Effective mass along ∇x from the ground state's density, in an orthorhombic lattice with space group P222

In the infinite continuum, H = −∇² + (∇²√ρ)/√ρ has ground state √ρ, where

ρ = 1 + 0.15 C₁ + 0.2 C₂ − 0.2 C₃ + 0.8 C₄
C₁ = cos y
C₂ = cos x
C₃ = cos z
C₄ = sin x sin y sin z

The coordinates are the phases of the reciprocal basis vectors, in which ∇² = ∂x² + 0.75∂y² + 1.25∂z². For small k along ∇x the lowest band is φ|k|². Bound φ = m/m*, which is also a mean-field condensate's superfluid fraction at this density.

Bounds are rounded outwards (lower ones down, upper ones up). Percentages come from the printed numbers.

For periodic u, the state √ρ exp(iκ(x + u)) has energy κ²J, where J = ⟨ρ|∇(x + u)|²⟩ is a mean over the cell. The best u is exact to order κ², so φ = min J. Subdividing the cell proves 0.13 ≤ ρ ≤ 1.87, so φ ≥ 0.13. By Cauchy–Schwarz, any conserved current also gives a lower bound. A uniform one gives φ ≥ 1/⟨1/ρ⟩ ≥ 0.82, and straight streamlines (Leggett) the mean of each line's harmonic mean, φ ≥ 0.88. At fixed x, ρ averages to 1 + 0.2 cos x, so the best u(x) gives the harmonic mean of that, φ ≤ 0.980.

Any u has a residual r = ∇·ρ∇(x + u), and correcting it would lower J by exactly ⟨r (−∇·ρ∇)⁻¹ r⟩. Replacing ρ there by its extremes puts the minimum between J − R/0.13 and J − R/1.87, where R = ⟨r (−∇²)⁻¹ r⟩. These twelve waves are needed, with −∇²f = tf:

wave | t | mean square
f₁ = sin x | 1 | 1/2
f₂ = cos x sin y sin z | 3 | 1/8
f₃ = sin x cos y | 1.75 | 1/4
f₄ = sin y sin z | 2 | 1/4
f₅ = sin x cos z | 2.25 | 1/4
f₆ = sin 2x | 4 | 1/2
f₇ = cos x sin 2y sin z | 5.25 | 1/8
f₈ = cos 2x sin y sin z | 6 | 1/8
f₉ = cos x sin y sin 2z | 6.75 | 1/8
f₁₀ = sin 2x cos 2y | 7 | 1/4
f₁₁ = sin 2x cos 2z | 9 | 1/4
f₁₂ = sin 2x cos 2y cos 2z | 12 | 1/8

∇x·∇C₁ = 0, ∇x·∇C₂ = −f₁, ∇x·∇C₃ = 0 and ∇x·∇C₄ = f₂. So u = 0 has r = −0.2 f₁ + 0.8 f₂ and R = 0.2²×(1/2)/1 + 0.8²×(1/8)/3 ≈ 0.04667, giving 0.641 ≤ φ ≤ 0.976, which gains nothing from below. Next vary u in f₁ and f₂.

−∇·(C₁∇f₁) = f₃
−∇·(C₂∇f₁) = f₆
−∇·(C₃∇f₁) = f₅
−∇·(C₄∇f₁) = −f₈
−∇·(C₁∇f₂) = (15/8) f₇
−∇·(C₂∇f₂) = f₄ + 2 f₈
−∇·(C₃∇f₂) = (17/8) f₉
−∇·(C₄∇f₂) = (1/4) f₆ − (7/16) f₁₀ − (9/16) f₁₁ + (3/4) f₁₂

With coefficients c₁ and c₂, J = 1 + 0.2 c₁ − 0.2 c₂ + 0.5 c₁² + 0.375 c₂². Near its minimum, u = −0.2 f₁ + 0.27 f₂ has J ≈ 0.9533 and
r = −0.01 f₂ + 0.03 f₃ − 0.054 f₄ − 0.04 f₅ − 0.014 f₆ − 0.0759375 f₇ − 0.268 f₈ + 0.11475 f₉ + 0.0945 f₁₀ + 0.1215 f₁₁ − 0.162 f₁₂.
Then R ≈ 0.00358 (its largest parts being 42% from f₈, 11% from f₁₁ and 10% from f₄), so 0.925 ≤ φ ≤ 0.952. The best u has the symmetry of ∇x·∇ρ, and all such waves up to a cutoff give:

symmetrized waves in u | J ≤ | φ ≥ | φ ≤ | width/(1 − φ) | time
6 with t ≤ 3 | 0.953 | 0.929 | 0.952 | 45% | 1 ms
14 with t ≤ 5.75 | 0.953 | 0.930 | 0.951 | 41% | 1 ms
31 with t ≤ 9 | 0.9497 | 0.9452 | 0.9494 | 8.2% | 2 ms
70 with t ≤ 16 | 0.94911 | 0.94803 | 0.94904 | 2.0% | 2 ms
158 with t ≤ 27.75 | 0.94893 | 0.94876 | 0.94892 | 0.31% | 3 ms
348 with t ≤ 47.75 | 0.948891 | 0.948874 | 0.948890 | 0.031% | 8 ms
495 with t ≤ 59.25 | 0.9488878 | 0.9488827 | 0.9488874 | 0.0092% | 45 ms

So 1.0538658 ≤ m*/m ≤ 1.0538711. Second order in ρ − 1 gives 1 − 0.04667, which is provably too high, by about 8.7% of 1 − φ. Along ∇y, φ lies in [0.9660, 0.9661], so that direction is lighter. Along ∇z, φ lies in [0.9411, 0.9412], so that direction is heavier.

Changing the modulation gives:

ρ | second order | certified φ
1 + 0.075 C₁ + 0.1 C₂ − 0.1 C₃ + 0.4 C₄ | 0.9883 | [0.9881, 0.9882]
1 + 0.2 C₂ − 0.2 C₃ + 0.8 C₄ | 0.9533 | [0.9492, 0.9493]
1 + 0.15 C₁ − 0.2 C₃ + 0.8 C₄ | 0.9733 | [0.9711, 0.9712]
1 + 0.15 C₁ + 0.2 C₂ + 0.8 C₄ | 0.9533 | [0.9495, 0.9496]
1 + 0.15 C₁ + 0.2 C₂ − 0.2 C₃ | 0.9800 | [0.9794, 0.9795]